Weighted clusters for a compass-type model on the Union Jack lattice, K = (−1, −1)

Spins 1/2 with Pauli matrices σ = (X, Y, Z) sit on the infinite Union Jack lattice (the dual of the tiling 4.8²). Its 2D cell has four sites (A1, A2, B1, B2), and A2(−1,0) is A2 shifted by (−1,0) cells. Each cell's twelve bonds form two symmetry classes:
class 1, K₁ = −1: x-bonds A1–A2(−1,0), A1–A2(0,−1); y-bonds A1–A2, A1–A2(−1,−1) (making a connected net)
class 2, K₂ = −1: x-bonds A1–B1, A1–B1(0,−1), A1–B2, A1–B2(−1,0); y-bonds A2–B1, A2–B1(1,0), A2–B2, A2–B2(0,1) (making a connected net)
H = Σ K σᵞᵢσᵞⱼ counts each bond once. Here γ is the bond's own axis. Bound the ground-state energy per site, e.

Bounds are rounded outwards (lower ones down, upper ones up). Unless stated otherwise, gaps and percentages come from the printed numbers.

Let k₁, k₂ be the means of ⟨σᵞσᵞ⟩ over each class. Then e = −k₁ − 2k₂. A symmetry that permutes the bonds' axes permutes X, Y and Z with them, by a rotation that includes time reversal if the permutation is odd. A site's half of its bonds splits by axis into anticommuting sums, with norms (3, 1) at A1 and (1, 1) at B1. Their squares add, so e ≥ −(1/2)√(3² + 1²) − (1/2)√(1² + 1²) ≥ −2.2883.

Any state bounds e from above. These repeat a unit along the given cell vectors, perhaps with commuting or disjoint gates on top, so that interval arithmetic can evaluate them on the infinite lattice.
optimized unit | repeated by | e ≤
four unentangled spins | (1,0) (0,1) | −1.6650
four spins with 12 commuting gates exp(−iθSᶻSᶻ), one a bond, in local axes | (1,0) (0,1) | −1.6991
one 16-site cluster | (2,0) (1,−2) | −1.6907
one 16-site cluster joined by three 4-site gates | (2,0) (0,2) | −1.7024

For Anderson's cluster bound, spread one cell's total couplings, −4 for k₁ and −8 for k₂, over the matching terms in a cluster, to make an operator W. Averaged over its symmetry copies, ⟨W⟩ = 4e in the ground state, so e ≥ λ/4 for its lowest eigenvalue λ. The weights can be tuned, and other terms added with weights that cancel over equivalent places, since neither changes that average. These are six of 50 clusters tried with tuned weights, each the best trade-off of bound and simplicity in its size range, except V, picked as a weaker contrast:
I, B1 with its four neighbours: B1, A1, A2, A1(0,1), A2(−1,0)
II, a triangle with four of its eleven neighbours: A1, A2, B1, A1(0,1), A2(−1,0), B2(−1,0), B2(0,1)
III, B1 with its four neighbours and four further sites: B1, A1, A2, A1(0,1), A2(−1,0), B2, B2(−1,0), B2(0,1), B2(−1,1)
IV, a class-2 bond with its eight neighbours and one further site: A1, B1, A2(−1,0), A2, A1(0,1), B2(−1,0), B2, A2(−1,−1), B1(0,−1), A2(0,−1), A1(0,−1)
V, A1 with its eight neighbours and two further sites: A1, A2(−1,0), A2(0,−1), A2, A2(−1,−1), A1(1,−1), A1(−1,1), B1, B2, B1(0,−1), B2(−1,0)
VI, A1 with its eight neighbours and four further sites: A1, A2(−1,0), A2(0,−1), A2, A2(−1,−1), B1, B2, B1(0,−1), B2(−1,0), A1(1,0), A1(−1,0), A1(0,1), A1(0,−1)

The table has certified lower bounds on e, with the number of free weights in brackets. The gap is from a row's best bound to the best trial state's energy, relative to that energy's magnitude, 1.7024.
cluster | sites | bonds by class | equal weights | tuned weights | added pair terms | added four-site terms | gap | seconds
I | 5 | 4+4 | −1.8497 | none free | none free | none free | 8.7% | <0.1
II | 7 | 4+8 | −1.8343 | −1.8171 (4) | −1.8119 (15) | −1.8089 (48) | 6.3% | 0.9
III | 9 | 4+12 | −1.8073 | −1.7900 (2) | −1.7859 (6) | not run | 4.9% | 0.2
IV | 11 | 8+14 | −1.8422 | −1.7673 (9) | −1.7489 (54) | not run | 2.7% | 6
V | 11 | 6+12 | −1.9323 | −1.8250 (4) | −1.7563 (21) | not run | 3.2% | 2
VI | 13 | 12+16 | −1.7770 | −1.7514 (6) | −1.7386 (39) | not run | 2.1% | 11
On VI, tuned weights close 34% of the gap from −1.7770 and added pair terms 17%.

Number the sites of VI from 1 to 13. Each row's terms share its weight evenly.
for | terms | equal weight | mean in a ground state of that W | tuned weight
k₁ | 1–2, 1–3 | −2/3 | 0.467 | −0.8
k₁ | 1–4, 1–5 | −2/3 | 0.374 | −1.6
k₁ | 2–11, 2–12, 3–10, 3–13 | −4/3 | 0.581 | −0.6
k₁ | 4–10, 4–12, 5–11, 5–13 | −4/3 | 0.575 | −1
k₂ | 1–6, 1–7, 1–8, 1–9 | −2 | 0.650 | −3
k₂ | 2–6, 2–9, 3–7, 3–8 | −2 | 0.629 | −1.8
k₂ | 4–6, 4–7, 5–8, 5–9 | −2 | 0.576 | −2.1
k₂ | 6–12, 7–10, 8–13, 9–11 | −2 | 0.648 | −1.1
Equal weights let k₁ be 0.374 on 1–4 but 0.581 on the equivalent 2–11. Tuning gives these two terms the weights −0.80 and −0.15, and both means become 0.501 in a mixture of the tuned W's lowest states. With these rounded weights, interval Cholesky factorization proves W ≥ −7.0071, so e ≥ −1.7518. The table's −1.7514 comes from a separate certificate, with the weights tuned to seven decimals.

That optimum still tells apart operators that the lattice makes equivalent. Added terms equalize the sets (a), (b) and (c) in turn, each the best of up to four tried, using seven of the 33 further free weights.
set | added terms | mean just before its turn | weight
(a) | Y₁Y₆, Y₁Y₇, Y₁Y₈, Y₁Y₉ | 0.441 | −0.9
(a) | X₂X₆, X₂X₉, X₃X₇, X₃X₈ | 0.497 | 0.6
(a) | X₄X₆, X₄X₇, X₅X₈, X₅X₉ | 0.466 | 0.3
(a) | Y₇Y₁₀, Y₉Y₁₁, Y₆Y₁₂, Y₈Y₁₃ | 0.458 | 0
(b) | X₁X₁₀, X₁X₁₂, X₁X₁₁, X₁X₁₃ | 0.638 | −0.6
(b) | Y₂Y₄, Y₃Y₄, Y₂Y₅, Y₃Y₅ | 0.695 | 0.6
(c) | Z₁Z₂, Z₁Z₃ | −0.075 | 0.2
(c) | Z₁Z₄, Z₁Z₅ | −0.082 | 0.1
(c) | Z₃Z₁₀, Z₂Z₁₁, Z₂Z₁₂, Z₃Z₁₃ | −0.120 | −0.2
(c) | Z₄Z₁₀, Z₅Z₁₁, Z₄Z₁₂, Z₅Z₁₃ | −0.094 | −0.1
The eight earlier weights are now −1.1, −1.4, −0.8, −0.7, −3.5, −1.9, −1.5, −1.1. With this rounding, W ≥ −6.9702, so e ≥ −1.7426, a gain of 0.0092. With unrounded weights, the three steps bring 37%, 46% and 17% of the gain. The table's −1.7386 comes from a separate certificate, with all 39 free weights tuned to seven decimals.

The best lower bound is the table's entry for VI with added pair terms, whose certificate isn't printed. So −1.7386 ≤ e ≤ −1.7024, which is 0.0374 to 0.0736 below the unentangled state's −1.6650. Diagonalizing 16 sites with periods (2,0) (0,2) gives an uncertified −1.7276.
uncertified mean | optimum of cluster VI | best trial state | difference × coefficient in e
k₁ | 0.4903 | 0.4344 | 0.0559
k₂ | 0.6241 | 0.6340 | −0.0198
The last column adds up to 0.0361, which differs from cluster VI's gap of 0.0362 owing to rounding.

Retuning cluster IV, without added terms, at other values of K₂ gives these bounds, beside its uncertified means:
K₂ | e ≥ | k₁ | k₂
−1.75 | −2.7301 | 0.43 | 0.66
−1.5 | −2.4041 | 0.46 | 0.65
−1.25 | −2.0829 | 0.49 | 0.64
−0.75 | −1.4587 | 0.55 | 0.61
−0.5 | −1.1589 | 0.57 | 0.59
0 | −0.6237 | 0.62 | 0.02
Used as a trial state at another K₂, the original ground state has energy e + (2k₂)(K₂ + 1), which can't be below that row's bound. Since e ≤ −1.7024, K₂ = −0.5 gives k₂ ≥ (−1.1589 + 1.7024)/1 ≥ 0.543 and K₂ = −1.75 gives k₂ ≤ (−2.7301 + 1.7024)/(−1.5) ≤ 0.686.